When does the tail 1/r⁴ − 1/r⁶ outside a hard core first bind in two dimensions, |m| = 1? Pointwise and averaged bounds

Take H = −∇² − g v(r) (ħ = 1, mass ½) in the continuum in two dimensions, with v(r) = 1/r⁴ − 1/r⁶ outside a hard core at r = 1, where the wavefunction vanishes. Bound states with |m| = 1 appear at g = g₁, g₂, …. Write the radial function at zero energy as f/r, and bound g₁ by iterating from f₀ = 1. Compare the start 1 − 1/r⁴, and the case of |m| = 2.

Bounds are rounded outwards (lower ones down, upper ones up), and Temple's parameter ρ is rounded down. Errors and gaps come from the printed numbers.

Let h = Gf be the bounded solution of −h″ + h′/r = v f with h(1) = 0. G has a positive kernel and eigenvalues 1/gⱼ, so g₁ lies between the extremes of f/Gf for any positive f (Collatz–Wielandt). Put fₙ₊₁ = Gfₙ.

v f₀ = 1/r⁴ − 1/r⁶
f₁ = 1/12 − 1/(8r²) + 1/(24r⁴)
f₀/f₁ has its minimum 1/(1/12) = 12 at r = ∞, and diverges at r = 1. Indeed f₀ − 12f₁ = z²(3 − z²)/2 ≥ 0, with z = 1/r.
v f₁ = 1/(12r⁴) − 5/(24r⁶) + 1/(6r⁸) − 1/(24r¹⁰)
f₂ = 3/640 − 1/(96r²) + 5/(576r⁴) − 1/(288r⁶) + 1/(1920r⁸)
f₁/f₂ has its minimum (1/12)/(3/640) = 160/9 ≈ 17.778 at r = ∞, and has its maximum, from the slopes, (1/12)/(1/360) = 30 at r = 1. Indeed f₁ − (160/9)f₂ = z²(1 − z²)(39 − 34z² + 6z⁴)/648 ≥ 0, with z = 1/r.
v f₂ = 3/(640r⁴) − 29/(1920r⁶) + 11/(576r⁸) − 7/(576r¹⁰) + 23/(5760r¹²) − 1/(1920r¹⁴)
f₃ = 563/2419200 − 3/(5120r²) + 29/(46080r⁴) − 11/(27648r⁶) + 7/(46080r⁸) − 23/(691200r¹⁰) + 1/(322560r¹²)
f₂/f₃ has its minimum (3/640)/(563/2419200) = 11340/563 ≈ 20.142 at r = ∞, and has its maximum, from the slopes, (1/360)/(59/483840) = 1344/59 ≈ 22.780 at r = 1. Then f₄ is found in the same way, but not written out.

G is symmetric, so aᵢ₊ⱼ = ∫₁^∞ v fᵢ fⱼ dr/r depends only on i + j, and each aₖ/aₖ₊₁ is a Rayleigh quotient above g₁.
a₀ = 1/4 − 1/6 = 1/12 ≈ 0.08333333
a₁ = 1/48 − 5/144 + 1/48 − 1/240 = 1/360 ≈ 0.002777778, a₀/a₁ = 30
a₂ = 3/2560 − 29/11520 + 11/4608 − 7/5760 + 23/69120 − 1/26880 = 59/483840 ≈ 0.0001219411, a₁/a₂ = 1344/59 ≈ 22.77966
a₃ = 163/29030400 ≈ 5.614804×10⁻⁶, a₂/a₃ = 3540/163 ≈ 21.71779
a₄ ≈ 2.614966×10⁻⁷, a₃/a₄ = 2581920/120247 ≈ 21.47180

Temple's inequality needs a number ρ ≤ g₂. Here Tr G = ∫₁^∞ r v (1 − 1/r²) dr/2 = 1/12 ≈ 0.083333, so g₁ ≤ a₁/a₂ ≤ 22.78 gives g₂ ≥ 1/(1/12 − 1/22.78) ≥ 25.3. Likewise Tr G² = 7/2880 ≈ 0.0024306 gives g₂ ≥ 44.5. With ρ = 44.5, g₁ ≥ (ρaₖ₊₁ − aₖ)/(ρaₖ₊₂ − aₖ₊₁) if the numerator is positive, and k = 0 gives about 0.0402778/0.00264860. The row for fₙ gives the extremes of fₙ₋₁/fₙ, and then Temple's lower and Rayleigh's upper bound from the unrounded moments up to a₂ₙ, each pair with its relative gap.

iterate | least ratio | greatest | gap/g₁ | Temple | Rayleigh | gap/g₁
f₁ | 12.0 | none | open | 15.2 | 22.8 | 36%
f₂ | 17.7 | 30.0 | 58% | 21.24 | 21.472 | 1.1%
f₃ | 20.1 | 22.8 | 13% | 21.3728 | 21.3894 | 0.078%
f₄ | 20.98 | 21.72 | 3.5% | 21.38155 | 21.38288 | 0.0062%

A validated node count gives 21.382302 < g₁ < 21.382303, and g₂ ≈ 74.78. Measured from the middle of that interval, the last step divided the least ratio's error by 3.2 and Rayleigh's by 12. Knowing g₂ ≥ 74.7 would raise Temple's bound at f₂ to 21.3725, and cut its error from 0.67% to 0.046%.

Starting instead from f₀ = 1 − 1/r⁴:
v f₀ = 1/r⁴ − 1/r⁶ − 1/r⁸ + 1/r¹⁰
f₁ = 3/40 − 1/(8r²) + 1/(24r⁴) + 1/(48r⁶) − 1/(80r⁸)
f₀/f₁ has its minimum 1/(3/40) = 40/3 ≈ 13.333 at r = ∞, and has its maximum, from the slopes, 4/(7/120) = 480/7 ≈ 68.571 at r = 1. Indeed f₀ − (40/3)f₁ = z²(1 − z²)(30 + 2z² − 3z⁴)/18 ≥ 0, with z = 1/r.
v f₁ = 3/(40r⁴) − 1/(5r⁶) + 1/(6r⁸) − 1/(48r¹⁰) − 1/(30r¹²) + 1/(80r¹⁴)
f₂ = 1633/403200 − 3/(320r²) + 1/(120r⁴) − 1/(288r⁶) + 1/(3840r⁸) + 1/(3600r¹⁰) − 1/(13440r¹²)
f₁/f₂ has its minimum (3/40)/(1633/403200) = 30240/1633 ≈ 18.518 at r = ∞, and has its maximum, from the slopes, (7/120)/(23/10080) = 588/23 ≈ 25.565 at r = 1.
a₀ = 1/4 − 1/6 − 1/4 + 1/5 + 1/12 − 1/14 = 19/420 ≈ 0.04523810
a₁ = 3/160 − 1/30 + 11/960 + 43/2400 − 1/60 + 1/420 + 1/480 − 1/1440 = 191/100800 ≈ 0.001894841, a₀/a₁ = 4560/191 ≈ 23.87435
a₂ = 39319/456192000 ≈ 0.00008618959, a₁/a₂ = 6050880/275233 ≈ 21.98457
So a₁/a₂ gives g₁ ≤ 21.99, an error of 2.8% instead of 6.6%, and f₁/f₂ lies between 18.5 and 25.6, a gap of 33% instead of 58%.

For |m| = 2, the radial function is f/r², −h″ + 3h′/r = v f with h(1) = 0, and aᵢ₊ⱼ = ∫₁^∞ v fᵢ fⱼ dr/r³. From f₀ = 1:
v f₀ = 1/r⁴ − 1/r⁶
f₁ = 5/96 − 1/(12r²) + 1/(32r⁴)
f₀/f₁ has its minimum 1/(5/96) = 96/5 = 19.2 at r = ∞, and diverges at r = 1. Indeed f₀ − (96/5)f₁ = z²(8 − 3z²)/5 ≥ 0, with z = 1/r.
v f₁ = 5/(96r⁴) − 13/(96r⁶) + 11/(96r⁸) − 1/(32r¹⁰)
f₂ = 13/7680 − 5/(1152r²) + 13/(3072r⁴) − 11/(5760r⁶) + 1/(3072r⁸)
f₁/f₂ has its minimum (5/96)/(13/7680) = 400/13 ≈ 30.769 at r = ∞, and has its maximum, from the slopes, (1/24)/(7/11520) = 480/7 ≈ 68.571 at r = 1. Indeed f₁ − (400/13)f₂ = z²(1 − z²)(376 − 365z² + 75z⁴)/7488 ≥ 0, with z = 1/r.
a₀ = 1/6 − 1/8 = 1/24 ≈ 0.04166667
a₁ = 5/576 − 13/768 + 11/960 − 1/384 = 7/11520 ≈ 0.0006076389, a₀/a₁ = 480/7 ≈ 68.57143
a₂ = 13/46080 − 139/184320 + 79/92160 − 283/552960 + 103/645120 − 1/49152 = 197/15482880 ≈ 0.00001272373, a₁/a₂ = 9408/197 ≈ 47.75635
a₃ = 67/232243200 ≈ 2.884907×10⁻⁷, a₂/a₃ = 2955/67 ≈ 44.10448
a₄ ≈ 6.700992×10⁻⁹, a₃/a₄ = 33960960/788837 ≈ 43.05194
Tr G² = 31/46080 ≈ 0.00067274 and g₁ ≤ a₁/a₂ ≤ 47.76 allow ρ = 65.3. Temple's quotient at f₂ is about (6.11471×10⁻⁶)/(1.49084×10⁻⁷), so the moments give 41.0 ≤ g₁ ≤ 43.06, while f₁/f₂ lies between 30.7 and 68.6. These gaps are 4.8% and 89% of the node count's g₁ ≈ 42.50.